Three-index conditions on a few orbitals: carbamic acid (CH₃NO₂) with C–N at 2.3 Å, (8e, 8o)

The model geometry is planar Cs, with these bond lengths in Å: C–N 1.35; C–O1 1.35; C–O2 1.20; N–H1 1.00; N–H2 1.00; O1–H3 0.97. Angles: O1–C–N 111°, O2–C–N 126°, H1–N–C 119°, H2–N–C 120°, H3–O1–C 109°. Dihedrals: O1–C–N–H1 180°, H3–O1–C–N 180°. From there C–N is set to 2.3 Å, the pieces moving rigidly. H is the Coulomb Hamiltonian of 8 electrons in the 8 natural orbitals of a ¹A′ CASSCF/cc-pVDZ solution, with 12 inner orbitals (10 a′, 2 a″) kept full. This finite model is defined by its integrals in double precision, and its lower bounds say nothing about the continuum.

Orbitals (Cs labels; main atomic weights):
1 (a′): σ(N–H2); N 2p 37%, H2 1s 31%, N 2s 16%
2 (a′): σ(C–O1); O1 2p 51%, C 2p 17%, C 2s 13%
3 (a″): π(C–O2); O2 2p 70%, C 2p 28%
4 (a′): σ(C–N); N 2p 46%, C 2p 26%
5 (a′): σ*(C–N); N 2p 36%, C 2p 26%, C 2s 18%
6 (a″): π*(C–O2); C 2p 61%, O2 2p 29%
7 (a′): σ*(N–H2); H2 1s 54%, N 2p 24%
8 (a′): σ*(C–O1); C 2p 38%, O1 2p 23%, C 2s 13%

The determinant Φ with occupations |22220000⟩ lies at −243.6228 hartree. E is H's lowest singlet eigenvalue, in millihartree (mEh) from there, and −E will be called the correlation energy. On which orbitals must T1 and T2′ be imposed to mend the DQG lower bound?

Energy bounds are rounded outwards (lower ones down, upper ones up). The gaps and percentages that follow come from the printed numbers.

⟨H⟩ is linear in the one- and two-electron density matrices (the moments), so its minimum under conditions that every state obeys is a lower bound, here certified in interval arithmetic. The minimizing moments are called the optimum. With annihilators a, occupations n = a†a and their total N, ⟨B†B⟩ ≥ 0 for any linear combination B of monomials aa (D), a†a† (Q) or a†a (G). For aaa (T1) or a†aa (T2), the three-electron terms cancel in ⟨B†B + BB†⟩ ≥ 0. T2′ is ⟨B†B + CC†⟩ ≥ 0, where C is of type a†aa and B adds single annihilators to it. The moments are spin-invariant, and obey the sum rules ⟨X(N − 8)⟩ = ⟨XS_z⟩ = 0 for X = 1 or a†a.

Full CI (924 ¹A′ functions) gives a state Ψ with the leading weights |22220000⟩ 0.857, |22202000⟩ 0.096, |22020200⟩ 0.024, |02220020⟩ 0.0038, |20220002⟩ 0.0037, |22002200⟩ 0.0026 and occupations 1.983, 1.982, 1.944, 1.794, 0.207, 0.057, 0.017, 0.016. Ψ proves E ≤ −136.9411 and is numerically exact, so a lower bound's gap to that is its own slack. DQG gives E ≥ −143.13 in 0.3 s, a gap of 6.1889 mEh, or 4.5% of the correlation energy.

Restricted to k orbitals, T1 and T2′ are matrices with one row for each operator, or k(2k² − k + 1) spin-adapted rows. The DQG optimum, with (uncertified) occupations 1.981, 1.980, 1.939, 1.792, 0.210, 0.062, 0.018, 0.018, violates them by over 10⁻⁵ on 6 of the 28 pairs, 38 of the 56 triples and 68 of the 70 quadruples of orbitals. An eigenvalue is the least value of a condition's mean square over B with coefficients of norm 1. Each line below adds the conditions on one of the most violated sets to DQG, or on all sets of a size at once, as separate matrices.
orbitals | rows | lowest eigenvalue | E ≥ | DQG gap closed
{4,7} | 14 | −0.0010 | −143.13 | 0%
{6,8} | 14 | −0.00034 | −143.13 | 0%
{4,7,8} | 48 | −0.0022 | −143.09 | 0.6%
{5,6,8} | 48 | −0.0019 | −143.08 | 0.8%
{1,4,7} | 48 | −0.0016 | −143.12 | 0.2%
{3,4,5,6} | 116 | −0.010 | −142.33 | 13%
{1,4,5,7} | 116 | −0.0028 | −142.99 | 2.3%
{1,4,7,8} | 116 | −0.0026 | −143.06 | 1.1%
{3,5,6,8} | 116 | −0.0026 | −142.84 | 4.7%
all pairs | 392 | – | −143.11 | 0.3%
all triples | 2688 | – | −142.82 | 5.0%
all quadruples | 8120 | – | −141.27 | 30%

Now grow the best of those quadruples, 3 [π(C–O2)], 4 [σ(C–N)], 5 [σ*(C–N)] and 6 [π*(C–O2)], by adding each time the orbital that exposes the lowest eigenvalue. The DQG optimum violates T1 on the set. Take B₁ = a₆↓a₆↑a₄↑ and B₂ = a₆↑a₅↓a₃↑ (braces are anticommutators).
rounded mean of | Ψ | DQG
{B₁†, B₁} = n₄↑n₆↑n₆↓ + (1−n₄↑)(1−n₆↑)(1−n₆↓) = 1 − n₄↑ − n₆↑ − n₆↓ + n₄↑n₆↑ + n₄↑n₆↓ + n₆↑n₆↓ | 0.1232 | 0.1228
{B₂†, B₂} = n₃↑n₅↓n₆↑ + (1−n₃↑)(1−n₅↓)(1−n₆↑) | 0.0014 | 0.0002
{B₁†, B₂} = −[n₆↑ + (1−n₆↑)]a†₄↑a†₆↓a₅↓a₃↑ = −a†₄↑a†₆↓a₅↓a₃↑ | 0.0113 | 0.0191
In the last column the cross term's size exceeds the Cauchy–Schwarz limit √(0.1228×0.0002) = 0.0050. For B = B₁ − 5B₂, ⟨B†B + BB†⟩ = 0.1228 + 25×0.0002 − 10×0.0191 = −0.0632, against 0.0452 in Ψ.
The DQG optimum violates T2′ on the set. Take B₁ = a†₅↓a₆↑a₄↑ and B₂ = a†₆↓a₆↑a₃↑.
rounded mean of | Ψ | DQG
{B₁†, B₁} = n₄↑(1−n₅↓)n₆↑ + (1−n₄↑)n₅↓(1−n₆↑) = n₅↓ − n₄↑n₅↓ + n₄↑n₆↑ − n₅↓n₆↑ | 0.1218 | 0.1208
{B₂†, B₂} = n₃↑n₆↑(1−n₆↓) + (1−n₃↑)(1−n₆↑)n₆↓ | 0.0014 | 0.0002
{B₁†, B₂} = −[n₆↑ + (1−n₆↑)]a†₄↑a†₆↓a₅↓a₃↑ = −a†₄↑a†₆↓a₅↓a₃↑ | 0.0113 | 0.0191
In the last column the cross term's size exceeds the Cauchy–Schwarz limit √(0.1208×0.0002) = 0.0049. For B = B₁ − 4B₂, ⟨B†B + BB†⟩ = 0.1208 + 16×0.0002 − 8×0.0191 = −0.0288, against 0.0538 in Ψ. With 116 rows on {3,4,5,6} (0.3 s), E ≥ −142.33: 13% of the DQG gap is closed.

Adding orbital 1, 2, 7 or 8 would expose an eigenvalue of −0.0020, −0.0058, −0.0031 or −0.0044, so 2 [σ(C–O1)] is next. The previous optimum violates T1 on the enlarged set. Take B₁ = a₆↓a₄↑a₃↑ and B₂ = a₆↓a₃↑a₂↑.
rounded mean of | Ψ | optimum
{B₁†, B₁} = n₃↑n₄↑n₆↓ + (1−n₃↑)(1−n₄↑)(1−n₆↓) = 1 − n₃↑ − n₄↑ − n₆↓ + n₃↑n₄↑ + n₃↑n₆↓ + n₄↑n₆↓ | 0.0003 | 0.0003
{B₂†, B₂} = n₂↑n₃↑n₆↓ + (1−n₂↑)(1−n₃↑)(1−n₆↓) | 0.0005 | 0.0000
{B₁†, B₂} = −[n₃↑n₆↓ − (1−n₃↑)(1−n₆↓)]a†₄↑a₂↑ = (1 − n₃↑ − n₆↓)a†₄↑a₂↑ | 0.0002 | 0.0010
In the last column B₂ has a mean square of about zero, which by Cauchy–Schwarz leaves no room for such a cross term. For B = B₁ − B₂, ⟨B†B + BB†⟩ = 0.0003 + 0.0000 − 2×0.0010 = −0.0017, against 0.0004 in Ψ.
The previous optimum violates T2′ on the enlarged set. Take B₁ = a†₅↓a₆↑a₄↑, B₂ = a†₅↓a₆↑a₂↑ and B₃ = a†₆↓a₆↑a₃↑.
rounded mean of | Ψ | optimum
{B₁†, B₁} = n₄↑(1−n₅↓)n₆↑ + (1−n₄↑)n₅↓(1−n₆↑) = n₅↓ − n₄↑n₅↓ + n₄↑n₆↑ − n₅↓n₆↑ | 0.1218 | 0.1234
{B₂†, B₂} = n₂↑(1−n₅↓)n₆↑ + (1−n₂↑)n₅↓(1−n₆↑) | 0.0258 | 0.0251
{B₃†, B₃} = n₃↑n₆↑(1−n₆↓) + (1−n₃↑)(1−n₆↑)n₆↓ | 0.0014 | 0.0015
{B₁†, B₂} = [(1−n₅↓)n₆↑ − n₅↓(1−n₆↑)]a†₄↑a₂↑ = −(n₅↓ − n₆↑)a†₄↑a₂↑ | 0.0001 | −0.0012
{B₁†, B₃} = −[n₆↑ + (1−n₆↑)]a†₄↑a†₆↓a₅↓a₃↑ = −a†₄↑a†₆↓a₅↓a₃↑ | 0.0113 | 0.0127
{B₂†, B₃} = −[n₆↑ + (1−n₆↑)]a†₂↑a†₆↓a₅↓a₃↑ = −a†₂↑a†₆↓a₅↓a₃↑ | 0.0014 | 0.0053
For B = B₁ + B₂ − 7B₃, the last column gives ⟨B†B + BB†⟩ = 0.1234 + 0.0251 + 49×0.0015 − 2×0.0012 − 14×0.0127 − 14×0.0053 = −0.0324, against 0.0386 in Ψ. With 230 rows on {2,3,4,5,6} (0.4 s), E ≥ −141.52: 26% of the DQG gap is closed.

Adding orbital 1, 7 or 8 would expose an eigenvalue of −0.0061, −0.0035 or −0.0051, so 1 [σ(N–H2)] is next. The previous optimum violates T1 on the enlarged set. Take B₁ = a₆↑a₅↑a₁↓ and B₂ = a₆↑a₅↑a₄↓.
rounded mean of | Ψ | optimum
{B₁†, B₁} = n₁↓n₅↑n₆↑ + (1−n₁↓)(1−n₅↑)(1−n₆↑) = 1 − n₁↓ − n₅↑ − n₆↑ + n₁↓n₅↑ + n₁↓n₆↑ + n₅↑n₆↑ | 0.0093 | 0.0050
{B₂†, B₂} = n₄↓n₅↑n₆↑ + (1−n₄↓)(1−n₅↑)(1−n₆↑) | 0.0017 | 0.0016
{B₁†, B₂} = [n₅↑n₆↑ − (1−n₅↑)(1−n₆↑)]a†₁↓a₄↓ = −(1 − n₅↑ − n₆↑)a†₁↓a₄↓ | −0.0012 | −0.0044
In the last column the cross term's size exceeds the Cauchy–Schwarz limit √(0.0050×0.0016) = 0.0028. For B = B₁ + B₂, ⟨B†B + BB†⟩ = 0.0050 + 0.0016 − 2×0.0044 = −0.0022, against 0.0086 in Ψ.
The previous optimum violates T2′ on the enlarged set. Take B₁ = a†₃↓a₅↑a₁↑ and B₂ = a†₃↓a₅↑a₄↑.
rounded mean of | Ψ | optimum
{B₁†, B₁} = n₁↑(1−n₃↓)n₅↑ + (1−n₁↑)n₃↓(1−n₅↑) = n₃↓ − n₁↑n₃↓ + n₁↑n₅↑ − n₃↓n₅↑ | 0.0099 | 0.0060
{B₂†, B₂} = (1−n₃↓)n₄↑n₅↑ + n₃↓(1−n₄↑)(1−n₅↑) | 0.0008 | 0.0010
{B₁†, B₂} = [(1−n₃↓)n₅↑ − n₃↓(1−n₅↑)]a†₁↑a₄↑ = −(n₃↓ − n₅↑)a†₁↑a₄↑ | −0.0016 | −0.0046
In the last column the cross term's size exceeds the Cauchy–Schwarz limit √(0.0060×0.0010) = 0.0024. For B = B₁ + B₂, ⟨B†B + BB†⟩ = 0.0060 + 0.0010 − 2×0.0046 = −0.0022, against 0.0075 in Ψ. With 402 rows on {1,2,3,4,5,6} (0.7 s), E ≥ −140.62: 41% of the DQG gap is closed.

Adding orbital 7 or 8 would expose an eigenvalue of −0.0053 or −0.0045, so 7 [σ*(N–H2)] is next. With 644 rows on {1,2,3,4,5,6,7} (1.6 s), E ≥ −139.93: 52% of the DQG gap is closed.

Orbital 8 [σ*(C–O1)] comes last. With 968 rows on {1,2,3,4,5,6,7,8} (4.2 s), E ≥ −137.0741: 98% of the DQG gap is closed, and 0.1330 mEh (0.097% of the correlation energy) is left.

Leaving one orbital out loses part of the full gain, from DQG to T1 and T2′ on all orbitals:
orbital | occupation in Ψ | E ≥ | share of the full gain lost
1 [σ(N–H2)] | 1.983 | −139.88 | 46%
2 [σ(C–O1)] | 1.982 | −140.91 | 63%
3 [π(C–O2)] | 1.944 | −139.94 | 47%
4 [σ(C–N)] | 1.794 | −141.33 | 70%
5 [σ*(C–N)] | 0.207 | −141.13 | 67%
6 [π*(C–O2)] | 0.057 | −140.05 | 49%
7 [σ*(N–H2)] | 0.017 | −139.35 | 38%
8 [σ*(C–O1)] | 0.016 | −139.93 | 47%

So 7 of the 8 orbitals, with 67% of the rows, bring 53% of what all 8 gain.